The spectral gap from a supersymmetric partner

(a) On the line let W = x³/4 + x/2 − 2 and H₋ = −d²/dx² + W² − W′. Bound the gap Δ above its ground state.
(b) As in (a), with W = x³/4 + x/2 − 3.

Bounds are rounded outwards (lower ones down, upper ones up). Percentages come from the rounded numbers as printed.

(a) With Q = d/dx + W, H₋ = Q†Q annihilates the normalizable exp(−∫W). QQ† has the same spectrum without that zero, so Δ is the lowest level of H = QQ† = −d²/dx² + V, with V = W² + W′. Here V = x⁶/16 + x⁴/4 − x³ + x² − 2x + 9/2.

As H = H₋ + 2W′ and
  2W′ − 1 = 3x²/2 ≥ 0
the Bakry–Émery bound is Δ ≥ 1.

For real w(x), integrating ‖ψ′ + wψ‖² by parts gives H = A†A + U, with A = d/dx + w and U = V + w′ − w². As A†A ≥ 0, Δ ≥ inf U, and a number lies under U if the difference can be written with no negative term.

With w = ax³, U = (1/16 − a²)x⁶ + x⁴/4 − x³ + (3a + 1)x² − 2x + 9/2, and inf U is largest near a = 0.248. For w = x³/4,
  w′ = 3x²/4 and w² = x⁶/16
  U = x⁴/4 − x³ + 7x²/4 − 2x + 9/2
  U − 83/25 = x⁴/4 − x³ + 7x²/4 − 2x + 59/50 = (1/4)(x² − 2x + 2/3)² + (5/12)(x − 8/5)² + 1/450 ≥ 0
so Δ ≥ 83/25 = 3.32.

No orthogonality is needed for an upper bound on the partner. Take ψ = φ = e^(−3(x − 1)²/4), so that ψ′/φ = 3/2 − 3x/2. Averaging over the normalized φ², x is Gaussian with mean 1 and variance 1/3, so ⟨x⟩ = 1, ⟨x²⟩ = 4/3, ⟨x³⟩ = 2, ⟨x⁴⟩ = 10/3 and ⟨x⁶⟩ = 104/9. Then
  kinetic = ⟨9x²/4 − 9x/2 + 9/4⟩ = 3 − 9/2 + 9/4 = 3/4
  potential = ⟨x⁶/16 + x⁴/4 − x³ + x² − 2x + 9/2⟩ = 13/18 + 5/6 − 2 + 4/3 − 2 + 9/2 = 61/18
and Δ ≤ 3/4 + 61/18 = 149/36 < 4.14.

So 3.32 ≤ Δ ≤ 4.14, a gap of 20% of Δ itself. Numerically (uncertified) Δ ≈ 4.044. On the same scale the lower bounds 1.00 and 3.32 miss it by 75% and 18%, and the upper by 2.4%.

(b) Here V = x⁶/16 + x⁴/4 − 3x³/2 + x² − 3x + 19/2.

As H = H₋ + 2W′ and
  2W′ − 1 = 3x²/2 ≥ 0
the Bakry–Émery bound is Δ ≥ 1.

With w = ax³, U = (1/16 − a²)x⁶ + x⁴/4 − 3x³/2 + (3a + 1)x² − 3x + 19/2, and inf U is largest near a = 0.116. For w = x³/6,
  w′ = x²/2 and w² = x⁶/36
  U = 5x⁶/144 + x⁴/4 − 3x³/2 + 3x²/2 − 3x + 19/2
  U − 11/3 = (x − 2)²[(5/144)x²(x + 2)² + (19/36)(x + 11/19)² + 137/228] + (1/2)(x − 7/3)² ≥ 0
so Δ ≥ 11/3 > 3.66.

With w = bx³ + a, U = (1/16 − b²)x⁶ + x⁴/4 − (2ab + 3/2)x³ + (3b + 1)x² − 3x + 19/2 − a², and inf U is largest near a = −1.20 and b = 0.250. For w = x³/4 − 5/4,
  w′ = 3x²/4 and w² = x⁶/16 − 5x³/8 + 25/16
  U = x⁴/4 − 7x³/8 + 7x²/4 − 3x + 127/16
  U − 17/3 = x⁴/4 − 7x³/8 + 7x²/4 − 3x + 109/48 = (1/4)(x² − 7x/4 + 1/4)² + (55/64)(x − 89/55)² + 13/2640 ≥ 0
so Δ ≥ 17/3 > 5.66.

Take ψ = φ = e^(−5(x − 3/2)²/4), so that ψ′/φ = 15/4 − 5x/2. Averaging over the normalized φ², x is Gaussian with mean 3/2 and variance 1/5, so ⟨x⟩ = 3/2, ⟨x²⟩ = 49/20, ⟨x³⟩ = 171/40, ⟨x⁴⟩ = 3153/400 and ⟨x⁶⟩ = 49197/1600. Then
  kinetic = ⟨25x²/4 − 75x/4 + 225/16⟩ = 245/16 − 225/8 + 225/16 = 5/4
  potential = ⟨x⁶/16 + x⁴/4 − 3x³/2 + x² − 3x + 19/2⟩ = 49197/25600 + 3153/1600 − 513/80 + 49/20 − 9/2 + 19/2 = 25241/5120
and Δ ≤ 5/4 + 25241/5120 = 31641/5120 < 6.18.

So 5.66 ≤ Δ ≤ 6.18, a gap of 8.6% of Δ itself. Numerically (uncertified) Δ ≈ 6.024. On the same scale the lower bounds 1.00, 3.66 and 5.66 miss it by 83%, 39% and 6.0%, and the upper by 2.6%.